A ground-state bootstrap for a spin-½ chain with XXZ, ZXX, XX and Z terms

Each site n ∈ ℤ has a spin ½, with Pauli matrices Xₙ, Yₙ, Zₙ, and

H = Σₙ [−XₙXₙ₊₁Zₙ₊₂ − ZₙXₙ₊₁Xₙ₊₂ + 0.5 XₙXₙ₊₁ + Zₙ].

Without a trial state, bound ⟨Zₙ⟩ and the energy per site, e, in every translation-invariant ground state.

Bounds are rounded outwards (lower ones down, upper ones up). Widths and percentages come from the printed bounds.

A ground state is stationary and no local operator A can lower its energy, so ⟨[H, A]⟩ = 0 and ⟨A†[H, A]⟩ ≥ 0. Here

[H, Xₙ] = 2i(Yₙ − Xₙ₋₂Xₙ₋₁Yₙ − YₙXₙ₊₁Xₙ₊₂),
[H, Yₙ] = 2i(−Xₙ + 0.5Xₙ₋₁Zₙ + 0.5ZₙXₙ₊₁ + Xₙ₋₂Xₙ₋₁Xₙ − Zₙ₋₂Xₙ₋₁Zₙ − Xₙ₋₁ZₙZₙ₊₁ − Zₙ₋₁ZₙXₙ₊₁ + XₙXₙ₊₁Xₙ₊₂ − ZₙXₙ₊₁Zₙ₊₂),
[H, Zₙ] = 2i(−0.5Xₙ₋₁Yₙ − 0.5YₙXₙ₊₁ + Zₙ₋₂Xₙ₋₁Yₙ + Xₙ₋₁YₙZₙ₊₁ + Zₙ₋₁YₙXₙ₊₁ + YₙXₙ₊₁Zₙ₊₂).

A semidefinite program over locally translation-invariant density matrices on four spins gives only ⟨Zₙ⟩ ≥ −1. Each line adds one equation, or the real part of one inequality, rescaled and with its strings translated to the origin. It was picked for its gain and brevity, from up to 12 violated ones tried at that step. Its value at the previous optimum and the program's new bound follow. Any last steps that gained almost nothing are left out.
- A = X₁Y₂: ⟨Z₁ − 2X₁X₂ + 2Y₁Y₂ − 2Z₁Z₂ + 2X₁X₃ − 2Z₁Z₃ + X₁Z₂X₃ + 2X₁X₂X₃X₄ − 2X₁X₂Y₃Y₄ − 2X₁Z₂X₃Z₄⟩ = 0 (was −5.00), and now ⟨Zₙ⟩ ≥ −0.791.

Starting afresh from ⟨Zₙ⟩ ≤ 1:
- A = X₁X₂ − iX₁Y₂ − 2Y₁Y₂: ⟨20Z₁ − 3X₁X₂ + 6Z₁Z₂ − 14X₁X₂Z₃ − 10Z₁X₂X₃ − 4X₁X₂Z₄ − 4Z₁X₃X₄ − 2X₁X₂Z₃Z₄ − 4Z₁X₂X₃Z₄ − 4Z₁Z₂X₃X₄⟩ ≤ −6 (was 26.00), and now ⟨Zₙ⟩ ≤ 0.639.
- A = X₁Y₂: ⟨Z₁ − 2X₁X₂ + 2Y₁Y₂ − 2Z₁Z₂ + 2X₁X₃ − 2Z₁Z₃ + X₁Z₂X₃ + 2X₁X₂X₃X₄ − 2X₁X₂Y₃Y₄ − 2X₁Z₂X₃Z₄⟩ = 0 (was −1.27), and now ⟨Zₙ⟩ ≤ 0.612.
- A = X₁X₂ − 2Y₁Y₂: ⟨9Z₁ + 2X₁X₂ − 5X₁X₂Z₃ − 5Z₁X₂X₃ − 2X₁X₂Z₄ − 2Z₁X₃X₄⟩ ≤ 0 (was 0.27), and now ⟨Zₙ⟩ ≤ 0.605.

Starting afresh from e ≤ 1.606:
- A = X₁X₂ − iY₁X₂ − 2Y₁Y₂: ⟨20Z₁ − 3X₁X₂ + 6Z₁Z₂ − 10X₁X₂Z₃ − 14Z₁X₂X₃ − 4X₁X₂Z₄ − 4Z₁X₃X₄ − 4X₁X₂Z₃Z₄ − 4Z₁X₂X₃Z₄ − 2Z₁Z₂X₃X₄⟩ ≤ −6 (was 36.76), and now e ≤ 0.454.
- A = X₁ − iY₁ + 2iY₁Z₂: ⟨2Z₁ + 5X₁X₂ − 4Z₁Z₂ − 18X₁X₂Z₃ − 8Z₁X₂X₃ + 4X₁X₂Z₄ + 4X₁X₂Z₃Z₄ + 4Z₁X₂X₃Z₄⟩ ≤ −2 (was 12.33), and now e ≤ 0.154.
- A = Y₁X₂ − 3iY₁Y₂: ⟨20Z₁ + 4X₁X₂ + 6Z₁Z₂ − 17X₁X₂Z₃ − 22Z₁X₂X₃ − 6X₁X₂Z₃Z₄ − 6Z₁X₂X₃Z₄⟩ ≤ −6 (was −1.21), and now e ≤ 0.053.

The state may be averaged over complex conjugation and over the Pauli strings that commute with H, which settles many equations. With the remaining ones that fit the window (for single strings A within it), and the inequalities of all A on k adjacent spins, the bounds are as follows. Widths are those of e, relative to the estimate |e| ≈ 1.81868 from the trial state below.

spins | k | equations | ⟨Zₙ⟩ | e | width / |e| | time
3 | 1 | 0 | −1 to 0.834 | −2.287 to 0.266 | 140% | 0.06 s
4 | 2 | 2 | −0.779 to 0.592 | −1.933 to −0.027 | 105% | 0.06 s
5 | 3 | 10 | −0.720 to −0.229 | −1.825 to −1.270 | 31% | 0.4 s
6 | 3 | 46 | −0.708 to −0.349 | −1.8235 to −1.406 | 23% | 4 s

A matrix-product state of bond dimension 32 has ⟨Zₙ⟩ = −0.6958 and proves e ≤ −1.81868. On six spins:

conditions | ⟨Zₙ⟩
equations only | −0.708 to 0.784
equations, k = 1 | −0.708 to 0.461
equations, k = 2 | −0.708 to 0.372
equations, k = 3 | −0.708 to −0.349
e ≤ −1.81868 only | −0.727 to −0.638
equations, k = 3, e ≤ −1.81868 | −0.699 to −0.674

The interval from commutators, of width 0.359, is 4.0 times wider than the one from the trial energy, of width 0.089. On six spins positivity alone gives e ≥ −1.8235, and commutators add nothing to these digits. Without a trial state, the best bounds are −0.708 ≤ ⟨Zₙ⟩ ≤ −0.349 and −1.8235 ≤ e ≤ −1.406. They come from the first table's row for six spins. The programs' certificates are not printed.